Stability against breakup of charges (−2, −1, −3, +6) of masses (5, 3, 2, 1) in a plane

Four point charges move in a continuous plane, with H = Σ pᵢ²/2mᵢ + Σᵢ<ⱼ qᵢqⱼ/rᵢⱼ and ħ = 1. Particles 1 to 4 have charges −2, −1, −3, +6 and masses 5, 3, 2, 1. E is the bottom of the spectrum, at zero total momentum. Labels such as 14 name groups of particles. Is there a bound state, and by how much?

All bounds are rounded outwards (lower ones down, upper ones up). Percentages come from the printed numbers and, except the first trial function's, are rounded down.

By the HVZ theorem the continuum starts at the lowest breakup into two fragments. A trial energy proves binding only against lower bounds on those. A fragment with no attraction counts as 0, and a pair with attraction −g/r and ν = 1/mᵢ + 1/mⱼ has −2g²/ν. Triples are bounded below by a verified local energy (Barta) or by their pairs. Upper bounds come from Gaussians or from their own breakups. Rounded outwards:
14: g = 12, ν = 1.2, energy −240
24: g = 6, ν = 4/3, energy −54
34: g = 18, ν = 1.5, energy −432
124: [−288.20, −287.17], at least 19% below its pair 14
134: [−573.47, −569.47], at least 31% below its pair 34
234: [−460.56, −458.46], at least 6.1% below its pair 34

The breakups are:
fragments | their charges | energy
134 + 2 | +1, −1 | [−573.47, −569.47]
234 + 1 | +2, −2 | [−460.56, −458.46]
12 + 34 | −3, +3 | −432
124 + 3 | +3, −3 | [−288.20, −287.17]
14 + 23 | +4, −4 | −240
13 + 24 | −5, +5 | −54
123 + 4 | −6, +6 | 0
The lowest is 134 + 2. If the lowest breakup has oppositely charged fragments, their 1/r tail binds them. Here every breakup is of that type. So the system is bound whatever a trial function gives.

A first trial function is exp(−Σ aᵢⱼrᵢⱼ²), with a₁₄ = 73, a₂₄ = 1.0, a₃₄ = 210 and the rest zero. Its kinetic energy is Σaν ≈ (73 × 1.2 + 1.0 × 4/3 + 210 × 1.5) ≈ 404. Each ⟨1/r⟩ is √(2π/Ω), where Ω is the pair's resistance in a network of conductances aᵢⱼ: Ω₁₂ = 1.014, Ω₁₃ = 0.01846, Ω₁₄ = 0.01370, Ω₂₃ = 1.005, Ω₂₄ = 1.000, Ω₃₄ = 0.004762. The potential energy is 2 × 2.489 + 6 × 18.45 − 12 × 21.42 + 3 × 2.500 − 6 × 2.507 − 18 × 36.32 ≈ −803. The total, about −399, is 30% short of −573.47.

Sums of such Gaussians, with every aᵢⱼ locally optimized as a random search adds terms, under a growing cap on their widths, give in ball arithmetic the upper bounds U. Margins are relative, and rounded down.
Gaussians | U | margin below −573.47 | below −569.47 (no proof) | seconds
1 | −431 | −24.9% | −24.4% | 0.02
3 | −536 | −6.54% | −5.88% | 0.06
8 | −567 | −1.13% | −0.434% | 0.2
20 | −573.75 | 0.0488% | 0.751% | 0.9
60 | −575.53 | 0.359% | 1.06% | 2.2
200 | −575.74 | 0.395% | 1.10% | 8.8

U first passes −573.47 with 20 Gaussians. The system is bound, by at least 2.27. A separate splitting of H into triples gives E ≥ −591.1, so the binding energy is at most 21.7.

In the last trial state (⟨1/r⟩ is rounded so as to raise the energy, and ⟨r⟩ is uncertified):
pairs | qᵢqⱼ | ⟨1/r⟩ | ⟨r⟩ | ⟨r⟩ of the pair alone
12 | +2 | 9.8026 | 0.186 | –
13 | +6 | 25.984 | 0.0607 | –
14 | −12 | 37.840 | 0.0523 | 0.0500
23 | +3 | 9.8839 | 0.188 | –
24 | −6 | 10.950 | 0.186 | 0.111
34 | −18 | 46.491 | 0.0430 | 0.0417